The best shape of cluster for the ionic Hubbard model on the martini lattice at n = 1

Spin-½ electrons move on an infinite two-dimensional lattice with sites A, B, C and D in each cell. Each cell's bonds, with the far end's cell offset in brackets, are of two types:
  α (spokes): A–B, C–A(1,0), D–A(0,1), with t = 1
  β (triangles): B–C, B–D, C–D, with t = 1.5
Each site has three bonds.

  H = −Σ_bonds t T_ij + Σ_sites [U d_i + ε n_i],

with T_ij = Σ_σ (c†_iσ c_jσ + h.c.), n_i = n_i↑ + n_i↓ and d_i = n_i↑ n_i↓. Here U = 12; ε = 3 on A; ε = −3 on B, C and D. There is n = 1 electron per site, and e is the ground-state energy per site.

Which of these clusters of seven sites gives the highest lower bound on e? Sites are named by position, so B10 is site B of cell (1,0).
  (a) C01 D01 A02 B02 D10 A11 B11
  (b) A01 B01 C01 B10 D10 A11 B11
  (c) A01 B01 C01 A10 B10 D10 A11
  (d) C00 D00 A01 B01 C01 A10 B10
  (e) B01 C01 C10 D10 A11 B11 D11
  (f) B00 C00 D00 A01 B01 A10 B10
  (g) A01 B01 C01 D01 B10 D10 A11
  (h) B01 C01 D01 B10 D10 A11 B11
  (i) B00 C00 D00 A01 B01 C01 D01

Bounds are rounded outwards (lower ones down, upper ones up). Gaps come from the printed numbers.

Averaging a ground state over the lattice's symmetries keeps its energy and gives equivalent terms equal means. The equivalent sites are B ~ C ~ D. So if a cluster operator h has the same total coefficient, for each type of term, as one cell of H − μ Σ n_i, then 4e − 4μ = ⟨h⟩, which is at least the lowest level λ of h over all sectors of particle number and Sᶻ. Each bound has its own best μ, and a cluster's means refer to a mixture of the lowest states of h with the right density. A cell has three α bonds and three β bonds, so with the sites numbered as listed, equal weights are:
cluster | bonds | shape | weight of a bond (α, β) | of a site (A, B)
(a) | α 16 23 34 56 67, β 12 | tree | 3/5, 3 | 1/2, 3/5
(b) | α 12 36 56 67, β 23 45 | tree | 3/4, 3/2 | 1/2, 3/5
(c) | α 12 37 45 67, β 23 56 | path | 3/4, 3/2 | 1/3, 3/4
(d) | α 16 23 34 67, β 12 45 | path | 3/4, 3/2 | 1/2, 3/5
(e) | α 25 45 56, β 12 34 67 | tree | 1, 1 | 1, 1/2
(f) | α 26 34 45 67, β 12 13 23 | triangle, four dangling sites | 3/4, 1 | 1/2, 3/5
(g) | α 12 37 67, β 23 24 34 56 | triangle, four dangling sites | 1, 3/4 | 1/2, 3/5
(h) | α 26 56 67, β 12 13 23 45 | triangle, four dangling sites | 1, 3/4 | 1, 1/2
(i) | α 34 45, β 12 13 23 56 57 67 | two triangles | 3/2, 1/2 | 1, 1/2

Upper bounds come from trial states. Uncorrelated sites, filled at random so as to minimize just the on-site terms, have energy −1.5. A Hartree–Fock state in a tripled cell (local spins up to 0.46, hardly any net spin) gives e ≤ −1.8664. Separate strips holding 11/12 of the bonds, in matrix-product states of bond dimension 120, give e ≤ −1.9325. A gap is the distance from a lower bound to −1.9325, relative to the energy −1.5 + 1.9325 = 0.4325 gained over the uncorrelated sites.

Each bound is at its best μ. N lists the particle numbers in one optimal mixture, with uncertified probabilities.
cluster | equal weights | optimized weights | gap | N | seconds
(a) | −3.2085 | −2.5555 | 144% | 6 (0.07), 7 (0.88), 8 (0.05) | 4
(b) | −2.7606 | −2.5499 | 143% | 6 (0.066), 7 (0.888), 8 (0.046) | 2
(c) | −2.5525 | −2.5491 | 143% | 6 (0.08), 7 (0.92) | 1
(d) | −2.7626 | −2.5573 | 144% | 6 (0.07), 7 (0.87), 8 (0.06) | 3
(e) | −2.5579 | −2.5497 | 143% | 7 (0.94), 8 (0.06) | 1
(f) | −2.1971 | −2.0561 | 29% | 6 (0.04), 7 (0.96) | 2
(g) | −2.2437 | −2.0678 | 31% | 6 (0.04), 7 (0.96) | 3
(h) | −2.2075 | −2.0363 | 24% | 7 (0.90), 8 (0.10) | 2
(i) | −2.1630 | −2.0668 | 31% | 7 (0.89), 8 (0.11) | 1

Cluster (h) is best after optimization, while with equal weights (i) is best. More bonds do not settle it: (i) has 8, against 7 in (h). Reweighting helps (a) most, by 0.6530.

The weights of (d), at μ = 4.27, round to
  h = −1.22 T_16 − 1.37 T_23 − 0.32 T_34 − 0.09 T_67 − 4.25 T_12 − 0.25 T_45 + 7.34 d_3 + 4.66 d_6 + 16.72 d_1 + 17.33 d_2 + 1.99 d_4 − 0.03 d_5 − 0.01 d_7 − 0.86 n_3 − 0.41 n_6 − 10.22 n_1 − 10.53 n_2 − 1.06 n_4.
With 0, 1, 2, … electrons the lowest levels are about 0.00, −14.75, −24.61, −25.94, −26.80, −27.20, −27.312, −27.309, −27.307, −27.21, −26.17, −22.34, −16.93, −9.37, 1.84. The proved minimum gives e ≥ [−27.3116 + 4.27 × 4]/4 = −2.5579. A separate certificate, not shown, has less rounded coefficients, and its own minimum over all particle numbers gives −2.5573.

The weights of (f), at μ = 4.64, round to
  h = −2.32(T_26 + T_34)/2 − 0.68(T_45 + T_67)/2 − 2.53(T_12 + T_13)/2 − 1.97 T_23 + 12(d_4 + d_6)/2 + 3.59 d_1 + 31.89(d_2 + d_3)/2 + 0.52(d_5 + d_7)/2 − 1.64(n_4 + n_6)/2 − 2.91 n_1 − 19.9(n_2 + n_3)/2 − 0.11(n_5 + n_7)/2.
The levels are about 0.00, −12.37, −21.83, −24.35, −25.61, −26.67, −26.783, −26.784, −26.54, −26.25, −25.49, −21.10, −15.99, −9.51, −1.12. The proved minimum gives e ≥ [−26.7844 + 4.64 × 4]/4 = −2.0561.

For (h), at μ = 6.06, h is the sum over rows of the coefficient times the average of the operators.
operators | equal share | mean at equal shares (uncertified) | optimized coefficient, rounded
T_ij on α bonds, total −3:
  T_26 | 1/3 | 0.64 | −1.63
  T_56 | 1/3 | 0.41 | −0.72
  T_67 | 1/3 | 0.73 | −0.65
T_ij on β bonds, total −4.5:
  T_12, T_23 | 1/2 | 0.35 | −3.28
  T_13 | 1/4 | 1.14 | −1.14
  T_45 | 1/4 | 1.15 | −0.08
d_i on B, C and D, total 36:
  d_1, d_3 | 1/3 | 0.08 | 13.37
  d_2 | 1/6 | 0.11 | 20.19
  d_4 | 1/6 | 0.05 | 0.13
  d_5 | 1/6 | 0.07 | 1.56
  d_7 | 1/6 | 0.05 | 0.75
n_i on B, C and D, total −27.18:
  n_1, n_3 | 1/3 | 1.01 | −11.78
  n_2 | 1/6 | 1.09 | −13.53
  n_4 | 1/6 | 1.01 | −0.12
  n_5 | 1/6 | 1.02 | −1.08
  n_7 | 1/6 | 1.04 | −0.67
The terms that leave no choice add 12 d_6 − 3.06 n_6.
The levels are about 0.00, −14.49, −22.55, −26.97, −30.54, −31.60, −32.25, −32.390, −32.386, −32.347, −32.18, −31.48, −29.60, −22.46, −12.48. The proved minimum gives e ≥ [−32.3897 + 6.06 × 4]/4 ≥ −2.0375. A separate certificate with less rounded coefficients gives −2.0363. Equal weights let ⟨T_45⟩ exceed ⟨T_12⟩ by 0.80, and the optimum brings both to about 0.50.

The gap 0.1038 of (h) splits among the terms of H by the difference of their uncertified means:
term | coefficient per site | mean in the bound | in the best trial state | part of the gap
T_ij on α bonds | −0.75 | 0.63624 | 0.42683 | 0.1571
T_ij on β bonds | −1.125 | 0.49931 | 0.44479 | 0.0613
d_i on A | 3 | 0.01986 | 0.00935 | −0.0315
d_i on B, C and D | 9 | 0.06625 | 0.05138 | −0.1338
n_i on A | 0.75 | 0.89790 | 0.93169 | 0.0253
n_i on B, C and D | −2.25 | 1.03403 | 1.02277 | 0.0253
These approximate parts add up to 0.1037.

Two shapes can share H, each adding its own λ. Pairing (h) with (f) gives −2.0353 and with (g) −2.0361, and pairing it with (a), (b), (c), (d), (e) or (i) gains nothing at this precision.

Result: −2.0353 ≤ e ≤ −1.9325, a gap of 24%. The lower bound comes from pairing (h) with (f), by a separate certificate that is not shown. The best mean-field energy found, −1.8664, is too high by 0.0661 to 0.1689.

With U tripled, the optimized bounds become (a) −1.8967, (b) −1.8938, (c) −1.8960, (d) −1.8971, (e) −1.8916, (f) −1.6656, (g) −1.6686, (h) −1.6612 and (i) −1.6742, so the lead is unchanged.